Bounds on the magnetization curve of the spin-1/2 Heisenberg antiferromagnet on the bilayer square lattice, J = (1, 1)

Spins 1/2 sit on the infinite bilayer square lattice. Its 2D cell has two sites (A1, A2), and A1(1,0) is A1 shifted by (1,0) cells. Each cell's five bonds form two symmetry classes:
class 1, J₁ = 1: A1–A1(1,0), A1–A1(0,1), A2–A2(1,0), A2–A2(0,1) (in a layer, making separate nets)
class 2, J₂ = 1: A1–A2 (rungs, making dimers)
H = Σ J Sᵢ·Sⱼ − h Σ Sᶻᵢ counts each bond once, with ħ = 1. Bound the ground-state energy per site e at every h ≥ 0, and the field h* at which all spins become polarized.

Decimal bounds and ranges are rounded outwards (lower ends down, upper ends up). Gaps come from the rounded bounds.

Let c₁, c₂ be the mean of ⟨S·S⟩ over each class, and m that of ⟨Sᶻ⟩. Then e = 2c₁ + (1/2)c₂ − hm. A piece with total spin T has Tᶻ ≤ T, so any rising line under its levels, plotted against T, is an operator inequality in Tᶻ. Averaged over the piece's symmetry copies, it holds for these means in any state. S₁, S₂, … are a piece's spins as listed, and a sum of spins shares its letter with its quantum number.

The bond A1–A1(1,0) has levels −3/4, 1/4 at T = 0, 1, so c₁ ≥ max[−3/4, 2m − 3/4].
The bond A1–A2 likewise gives c₂ ≥ max[−3/4, 2m − 3/4].
(a) On the five-arm star {A1, A2, A1(1,0), A1(−1,0), A1(0,1), A1(0,−1)}, K = S₂+…+S₆ and T = S₁+K give S₁·K = (1/2)T(T+1) − (1/2)K(K+1) − 3/8. Its lowest level for each T is −3/4, −5/4, −7/4, 5/4 at T = 0, 1, 2, 3, and Tᶻ averages to 6m. So
  4c₁ + c₂ ≥ max[−7/4, 18m − 31/4].
(b) On the square {A1, A1(1,1), A1(1,0), A1(0,1)} (opposite corners first), K = S₁+S₂, L = S₃+S₄ and T = K+L give K·L = (1/2)T(T+1) − (1/2)L(L+1) − (1/2)K(K+1). Its lowest level for each T is −2, −1, 1 at T = 0, 1, 2, and Tᶻ averages to 4m. So
  4c₁ ≥ max[−2, 4m − 2, 8m − 3].

Minimizing e under these, with c₁ ≤ 1/4, c₂ ≤ 1/4 and |m| ≤ 1/2, gives a broken line:
h | optimal c₁, c₂ | optimal m | e ≥
0 to 3 | −1/3, −5/12 | 1/6 | −7/8 − (1/6)h
3 to 5 | −1/4, −1/4 | 1/4 | −5/8 − (1/4)h
above 5 | 1/4, 1/4 | 1/2 | 5/8 − (1/2)h
As e is concave in h, and its slope is at least −1/2, only the corners need proof, each by a positive combination of the inequalities:
  h = 0: e = (1/2)(4c₁ + c₂) ≥ −7/8
  h = 3: e = (1/2)(c₂ − 2m) + 2(c₁ − m) ≥ −3/8 − 1 = −11/8
  h = 5: e = 2(c₁ − 2m) + (1/2)(c₂ − 2m) ≥ −3/2 − 3/8 = −15/8

Trial states give upper bounds. In the cone state the spins have azimuth 0° at A1, 180° at A2, advancing by 180° and 180° per cell along the axes, and one polar angle θ. So e ≤ −(5/8) sin²θ + (5/8) cos²θ − (1/2)h cos θ, which is least at cos θ = (1/5)h, up to 1.
State 1 has all spins up: c₁ = 1/4, c₂ = 1/4 and m = 1/2, so e ≤ 5/8 − (1/2)h.

The pieces are added one at a time below. Gaps are relative to 0.625, the size of the trial energy at h = 0. The last column is what the inequalities allow once e is at most the trial energy, before that is rounded.
h | e ≥ from bonds | with (a) | with (b) | e ≤ | gap | m over its saturated value
0 | −1.875 | −0.875 | −0.875 | −0.625 (cone) | 40% | ≤ 0.50
1 | −1.875 | −1.075 | −1.042 | −0.675 (cone) | 59% | ≤ 0.60
2 | −1.875 | −1.275 | −1.209 | −0.825 (cone) | 61% | ≤ 0.70
3 | −1.875 | −1.475 | −1.375 | −1.075 (cone) | 48% | 0.13 to 0.80
4 | −1.875 | −1.675 | −1.625 | −1.425 (cone) | 32% | 0.27 to 0.90

Above h = 5 the lower bound equals the polarized state's energy, so h* ≤ 5. The cone is lower than that state up to h = 5. So h* = 5 exactly.